Closed-form bounds for a C₂₀H₁₄ hydrocarbon with four hexagons in the Hubbard model

The molecule is C₂₀H₁₄, with the SMILES c1ccc(-c2ccc3c(ccc4ccccc43)c2)cc1. Its 20 carbons, numbered in that order, have one π orbital each, and the 23 bonds are 1–2–…–17, 19–20, 1–20, 4–19, 5–18, 8–17, 9–18 and 12–17. The Hamiltonian is H = −t Σ hᵢⱼ + U Σ nᵢ↑nᵢ↓, where hᵢⱼ = Σσ (c†ᵢσ cⱼσ + h.c.) hops along a bond. Here t = 1 and U = 2, so energies are in units of t.

We bracket E₀, the lowest energy of this finite lattice model with 20 π electrons, from the bond graph and its spectrum. Working figures are rounded, while bounds come from interval arithmetic.

Bounds are rounded outwards (lower ones down, upper ones up), and working figures to the nearest. Gaps and percentages come from the printed bounds, and a percentage after “at least” is rounded down.

The graph is bipartite, with the 10 atoms 1, 3, 5, 7, 9, 11, 13, 15, 17 and 19 on one sublattice and 10 on the other, so by Lieb's theorem the ground state has spin 0. Its adjacency matrix A has no zero eigenvalues, and the eigenvalues are ±x, where y = x² solves y¹⁰ − 23y⁹ + 221y⁸ − … + 100 = 0. So x = 2.46386, 2.20341, 1.89141, 1.54351, 1.41421, 1.15888, 1 (twice), 0.64036 and 0.60119. Dropping the repulsion gives E₀ ≥ −2Σx ≥ −27.834.

Langer and Mattis's bound splits H − 10 by spin, into two copies of Tσ + 0.5Σsᵢ(nᵢσ − ½), where Tσ is one spin's hopping and sᵢ = 2nᵢ,−σ − 1 = ±1 is conserved. With s the diagonal matrix of those signs, each is at least −½tr√(A² + 0.25 − 0.5(As + sA)). Changing sign on one sublattice reverses only the last term, so by concavity it can be dropped:
E₀ ≥ 10 − tr√(A² + 0.25) ≈ 10 − 2(2.5141 + 2.2594 + 1.9564 + 1.6225 + 1.5000 + 1.2621 + 2×1.1180 + 0.8124 + 0.7819) = −19.8896, and the certified bound is E₀ ≥ −19.890.

Counting closed walks avoids the eigenvalues. From tr A² = 46, Jensen's inequality gives E₀ ≥ 10 − 20√(23/10 + 0.25) ≥ −21.938. The graph has 23 bonds, 32 two-bond paths, 45 three-bond paths, six three-armed stars and four 6-cycles, so tr A⁴ = 2×23 + 4×32 = 174 and tr A⁶ = 2×23 + 12×32 + 6×45 + 12×6 + 12×4 = 820. The Gauss rule with these moments of y = x² has nodes at the roots of 341y² − 2099y + 1861, 1.074 and 5.081, with weights 13.881 and 6.119. It can only overestimate √(y + 0.25), whose fourth derivative is negative, so E₀ ≥ −20.101, which recovers 90% of the 2.048 that Jensen lost.

From above, the free determinant has double occupancy 1/4 on each atom, so E₀ ≤ 10 − 2Σx ≤ −17.833.

The free determinant Φ can also be mixed with Σ(nᵢ↑ − ½)(nᵢ↓ − ½)Φ. Φ's bond orders pᵢⱼ = (sign A)ᵢⱼ are 0.660 (1–2), 0.677 (2–3), 0.618 (3–4), 0.372 (4–5), 0.577 (5–6), 0.656 (5–18), 0.713 (6–7), 0.583 (7–8), 0.538 (8–9), 0.464 (8–17), 0.504 (9–10), 0.585 (9–18), 0.775 (10–11), 0.506 (11–12), 0.576 (12–13), 0.541 (12–17), 0.706 (13–14), 0.623 (14–15), 0.702 (15–16) and 0.589 (16–17) up to symmetry. Before rounding, they have Σp⁴ = 3.5651 over all pairs and Σp³ = 5.4237 over bonds. By Wick's theorem the new state has norm² v = (20 + 2×3.5651)/16 = 1.6956, and lies (27.8337 + 2×5.4237)/(4v) = 5.7032 above Φ. This two-state mixture has about −17.8337 + 2.8516 − √(2.8516² + 4v), and gives E₀ ≤ −18.843.

With the two-state mixture, −19.890 ≤ E₀ ≤ −18.843, a gap of 5.6% of that state's binding energy from separate atoms. A matrix-product state of bond dimension 200 reaches −19.122, so at least 26% of that gap is on the upper side. Redoing the closed-form constructions at other U gives:

U | E₀ ≥ | ≤ free determinant | ≤ two-state mixture | gap to the best of these
0.25 | −26.619 | −26.583 | −26.602 | 0.064%
0.5 | −25.471 | −25.333 | −25.407 | 0.25%
1 | −23.375 | −22.833 | −23.116 | 1.1%
3 | −17.165 | −12.833 | −14.818 | 16%
4 | −15.006 | −7.833 | −10.920 | 37%